Rydberg blockade on a 25-site patch of the kagome lattice, at detuning Δ = 1

25 atoms sit on a triangular grid of spacing 1 (dots are empty):
   .   1   2   .   .   .
 3   .   4   .   5   .
   6   7   8   9  10  11
 .  12   .  13   .  14
  15  16  17  18  19  20
21   .  22   .  23   .
   .  24  25   .   .   .
A radius of 2.3 blockades 112 pairs. No such pair may be doubly excited. In units of half the Rabi frequency, H = −Σ σˣᵢ − Δk on the allowed configurations, where k counts excited atoms and Δ = 1. Bound the lowest energy E₀.

Bounds, including those on Hψ/ψ, ⟨k⟩ and the cliques' levels, are rounded outwards (lower ones down, upper ones up). Widths come from the printed bounds.

Keeping the blockade only inside the cliques {1,3,4,6,7}, {2,5,8,9}, {10,11,14,19,20}, {12,15,16,21,22}, {13,17,18,23}, {24,25} enlarges the space, which can only lower the energy. Each clique is then a superatom whose drive grows as √size, with lowest level −(1 + √(1 + 4×5))/2 > −2.792, −(1 + √(1 + 4×4))/2 > −2.562 and −(1 + √(1 + 4×2))/2 = −2, so E₀ ≥ −3×2.792 − 2×2.562 − 2 = −15.5.

Off-diagonal elements are ≤ 0, so E₀ ≥ min Hψ/ψ for any ψ > 0 (Barta). The N(k) configurations with k excitations leave at most F(k) atoms free to be excited. Take ψ = 0.62ᵏ. Then Hψ/ψ (last column) is lowest for an excited set that leaves the most free:
k | N | such a set | its free atoms | F | −k/0.62 − k − 0.62F ≥
0 | 1 | {} | {1…25} | 25 | −15.5
1 | 25 | {3} | {2,5,8,9,10,11,13…25} | 19 | −14.4
2 | 188 | {2,3} | {10,11,13…25} | 15 | −14.53
3 | 512 | {2,3,11} | {13,15,16,17,18,21…25} | 10 | −14.04
4 | 459 | {2,3,15,25} | {10,11,13,14,19,20} | 6 | −14.18
5 | 117 | {2,3,11,13,25} | {15,21} | 2 | −14.31
6 | 6 | {2,3,11,13,15,25} | {} | 0 | −15.68
So this ψ gives E₀ ≥ −15.68. From above, ψ = 0.55ᵏ weights the rows by N×0.3025ᵏ ≈ 1, 7.56, 17.2, 14.2, 3.84, 0.296, 0.00460. The unrounded weights give ⟨k⟩ ≥ 2.2995, so E₀ ≤ −(1 + 2/0.55)⟨k⟩ ≤ −10.66.

Now let ψ be any function of k. Barta gives E₀ ≥ −14.26 if every ratio r(k) = ψ(k+1)/ψ(k) has F(k)r(k) ≤ 14.26 − k − k/r(k−1). Rounding each down:
  r(0) = 14.26/25 → 0.5704
  r(1) = (14.26 − 1 − 1/0.5704)/19 → 0.6056
  r(2) = (14.26 − 2 − 2/0.6056)/15 → 0.5971
  r(3) = (14.26 − 3 − 3/0.5971)/10 → 0.6235
  r(4) = (14.26 − 4 − 4/0.6235)/6 → 0.6407
  r(5) = (14.26 − 5 − 5/0.6407)/2 → 0.728
and finally 14.26 − 6 − 6/0.728 ≈ 0.018 ≥ 0. This is a tridiagonal eigenproblem with squared off-diagonals (k+1)F(k) = 25, 38, 45, 40, 30, 12. Rayleigh's upper bound replaces F(k) by its mean (k+1)N(k+1)/N(k), giving 25, 2²×188/25 ≈ 30.1, 3²×512/188 ≈ 24.5, 4²×459/512 ≈ 14.3, 5²×117/459 ≈ 6.37, 6²×6/117 ≈ 1.85.

Or each excited atom brings its own factor:
atoms | neighbours | factor | true occupation ≈
3, 21 | 3: {1,4,6,7,12} | 0.74 | 0.37
1, 24 | 1: {2,3,4,6,7,8} | 0.62 | 0.06
2, 25 | 2: {1,4,5,7,8,9} | 0.92 | 0.42
11, 20 | 11: {5,9,10,14,19,20} | 0.6 | 0.21
5, 23 | 5: {2,4,8,9,10,11,13,14} | 0.6 | 0.06
6, 15 | 6: {1,3,4,7,8,12,15,16} | 0.66 | 0.14
10, 19 | 10: {5,8,9,11,13,14,18,19,20} | 0.43 | 0.05
14 | 14: {5,9,10,11,13,18,19,20,23} | 0.43 | 0.04
4, 22 | 4: {1,2,3,5…9,12,13} | 0.29 | 0.01
12 | 12: {3,4,6,7,8,13,15,16,17,21,22} | 0.6 | 0.02
7, 16 | 7: {1,2,3,4,6,8,9,12,13,15,16,17} | 0.4 | 0.01
9, 18 | 9: {2,4,5,7,8,10,11,13,14,17,18,19} | 0.42 | 0.03
8, 17 | 8: {1,2,4,5,6,7,9,10,12,13,16,17,18} | 0.38 | 0.03
13 | 13: {4,5,7,8,9,10,12,14,16,17,18,19,22,23} | 0.81 | 0.22
Of the 1308 configurations, none is worse than the first of these three:
  none excited, all free: −2×0.62 − 2×0.92 − 2×0.74 − 2×0.29 − 5×0.6 − 2×0.66 − 2×0.4 − 2×0.38 − 2×0.42 − 3×0.43 − 0.81 ≥ −13.960
  {2,3,11,13,15,25} excited, none free: −6 − 2/0.92 − 1/0.74 − 1/0.6 − 1/0.81 − 1/0.66 ≥ −13.942
  {5,7,19,22} excited, none free: −4 − 1/0.6 − 1/0.4 − 1/0.43 − 1/0.29 ≥ −13.941
So E₀ ≥ −13.960, against −15.68 with one factor.

Barta's and Rayleigh's bounds, each optimized separately, with parameters counted after symmetry and widths relative to the 5.4115 that driving provably gains below −6:
  ψ(k), from the two tridiagonal eigenvalues (6 parameters): [−14.2590, −10.7634], 65%
  a factor per excited atom (14 parameters): [−13.9447, −11.2988], 49%
  × a function of k (19 parameters): [−12.7757, −11.3326], 27%
  × a factor per free atom (33 parameters, 0.2 s): [−11.7763, −11.4002], 7.0%
  × pair factors at distance 2 in the blockade graph (95 parameters, 1 s): [−11.5482, −11.4085], 2.6%
  eigenvector (all 1308 configurations): [−11.4116, −11.4115]

Elsewhere ψ(k) gives [−4.93, −4.42] at Δ = −4, [−11.24, −8.70] at Δ = 0, [−17.99, −13.77] at Δ = 2 and [−120.61, −120.09] at Δ = 20. For large Δ the ends approach −6Δ − 12/Δ and −6Δ − 1.85/Δ.